Lattice gas on the close-packed bilayer, with a hard core, V₁′ and V₂

The infinite close-packed bilayer consists of the integer points (x, y, z) with z = 0 or 1 and x − y ≡ z mod 3, with metric R² = x² + xy + y² + 2z². Each site has an occupation n = 0 or 1, and H = Σ V nᵢnⱼ, counting each pair once, with couplings labelled by symmetry class. No two particles may form a pair of class 1.

class | R² | example | pairs per site
1 | 3 | (0,0,0) to (1,1,0), Δz = 0 | 3
1′ | 3 | (0,0,0) to (1,0,1), Δz = ±1 | 3/2
2 | 6 | (0,0,0) to (0,2,1) | 3/2

Bound the least energy per site E₀ at each density θ from 0 to close packing, for (V₁′, V₂) = (1, −1), (5, 3), (6, 1) and (−4, 3).

With spatial averages θ = ⟨n⟩ and P = ⟨nᵢnⱼ⟩, the energy per site is E = (3/2)V₁′P₁′ + (3/2)V₂P₂. An inequality that holds in every state of a small cluster can be averaged over all the cluster's symmetry images. That makes it a linear constraint on these moments in any configuration, periodic or not. Below, a, b, c, … are the values on a cluster's sites, in order, and brackets give the classes of their pairs. Coexisting domains of two structures attain the chord between their points (θ, E). Kanamori's method proves a chord to be E₀ by writing E minus the chord as a sum of nonnegative terms.

For (1, −1), E = (3/2)P₁′ − (3/2)P₂. A search of periodic cells suggests these structures, with moments (θ, P₁′, P₂):
I: the empty lattice; (0, 0, 0); E = 0
II: particles only at (0,0,0), (0,2,1), with periods (2,2,0), (−2,4,0) (8-site cell); (1/4, 0, 1/4); E = −3/8
III: particles only where x ≡ 0 mod 3 (6-site cell); (1/3, 1/9, 1/9); E = 0

On the tetrahedron a (0,0,0), b (1,1,0), c (−1,2,0), d (1,0,1) [ab, ac, bc excluded; ad, bd in class 1′; cd in 2], the integer N = a+b+c−d has ⟨N⟩ = 2θ and ⟨N²⟩ = 4θ − 4P₁′ − 2P₂, so N(N−1) ≥ 0 gives L₁ = θ − 2P₁′ − P₂ ≥ 0.
Chord I–II is exact, as E + (3/2)θ = (3/2)L₁ + (9/2)P₁′ ≥ 0.
On the regular tetrahedron a (2,−1,0), b (0,0,0), c (1,1,0), d (1,0,1) [ab, ac, bc excluded; ad, bd, cd in 1′], N = a+b+c+d has ⟨N⟩ = 4θ and ⟨N²⟩ = 4θ + 6P₁′, so (N−1)(N−2) ≥ 0 gives L₂ = 1 − 4θ + 3P₁′ ≥ 0.
Chord II–III is exact, as E − ((9/2)θ − 3/2) = (3/2)L₁ + (3/2)L₂ ≥ 0.
On (0,0,0), (1,1,0), (−1,2,0) [all pairs excluded], only one particle fits, so L₃ = 1 − 3θ ≥ 0.
Also 1/3 − θ = (1/3)L₃, so III is close-packed.

So at chemical potential μ the ground state has θ = 1/4 for −3/2 < μ < 9/2. A linear program at fixed θ also bounds E₀, starting from the range that the one-site moment leaves each term alone (Fréchet's inequalities). The table gives its bound at the θ of II and III as larger clusters are admitted, and the worst gap there, relative to |E| = 3/8 of II.

θ | 1/4 | 1/3 | gap
each term alone (Fréchet) | −3/8 | −1/2 | 133%
plus L on ≤ 3 sites | −3/8 | −1/2 | 133%
plus L on ≤ 4 sites | −3/8 | 0 | 0

For (5, 3), E = (15/2)P₁′ + (9/2)P₂. The candidates are:
I: θ = 0, E = 0
IV: particles only where 3x + z ≡ 0 mod 9 (6-site cell); (1/6, 0, 0); E = 0
V: particles only at (0,0,0), (2,1,1), with periods (2,2,0), (−2,4,0) (8-site cell); (1/4, 1/12, 0); E = 5/8
III: θ = 1/3, E = 4/3

Chord I–IV is exact, as E = (15/2)P₁′ + (9/2)P₂ ≥ 0.
On the regular octahedron a (0,0,0), b (1,1,0), c (−1,2,0), d (1,0,1), e (−1,1,1), f (0,2,1) [ab, ac, bc, de, df, ef excluded; ad, ae, bd, bf, ce, cf in 1′; af, be, cd in 2], N = a+b+c+d+e+f has ⟨N⟩ = 6θ and ⟨N²⟩ = 6θ + 12P₁′ + 6P₂, so (N−1)(N−2) ≥ 0 gives L₄ = 1 − 6θ + 6P₁′ + 3P₂ ≥ 0.
Chord IV–V is exact, as E − ((15/2)θ − 5/4) = (5/4)L₄ + (3/4)P₂ ≥ 0.
On the sites of L₂, N = a+b+c−d has ⟨N⟩ = 2θ and ⟨N²⟩ = 4θ − 6P₁′, so N(N−1) ≥ 0 gives L₅ = θ − 3P₁′ ≥ 0.
Chord V–III is exact, as E − ((17/2)θ − 3/2) = (3/2)L₄ + (1/2)L₅ ≥ 0.
So θ = 1/6 for 0 < μ < 15/2 and θ = 1/4 for 15/2 < μ < 17/2. At θ = 1/3 the linear program's bound, with Fréchet's inequalities always kept, drops from 4/3 to 5/6 without L₄ and 5/4 without L₅. No other single L matters there.

For (6, 1), E = 9P₁′ + (3/2)P₂. The candidates are:
I: θ = 0, E = 0
IV: θ = 1/6, E = 0
VI: particles only where y + 2z ≡ 0 mod 4 (8-site cell); (1/4, 0, 1/6); E = 1/4
III: θ = 1/3, E = 7/6

Chord I–IV is exact, as E = 9P₁′ + (3/2)P₂ ≥ 0.
Chord IV–VI is exact, as E − (3θ − 1/2) = (1/2)L₄ + 6P₁′ ≥ 0.
Chord VI–III is exact, as E − (11θ − 5/2) = 2L₂ + (1/2)L₄ ≥ 0.
So θ = 1/6 for 0 < μ < 3 and θ = 1/4 for 3 < μ < 11. At θ = 1/3 the linear program's bound drops from 7/6 to 1/2 without L₂ and 1 without L₄. No other single L matters there.

For (−4, 3), E = −6P₁′ + (9/2)P₂. The candidates are:
I: θ = 0, E = 0
V: θ = 1/4, E = −1/2
III: θ = 1/3, E = −1/6

Chord I–V is exact, as E + 2θ = 2L₅ + (9/2)P₂ ≥ 0.
Chord V–III is exact, as E − (4θ − 3/2) = (3/2)L₄ + 5L₅ ≥ 0.
So θ = 1/4 for −2 < μ < 4. At θ = 1/4 the linear program's bound drops from −1/2 to −3/4 without L₅. No other single L matters there.

The searches whose results were kept took under 0.01 s, with candidate clusters and inequalities already listed.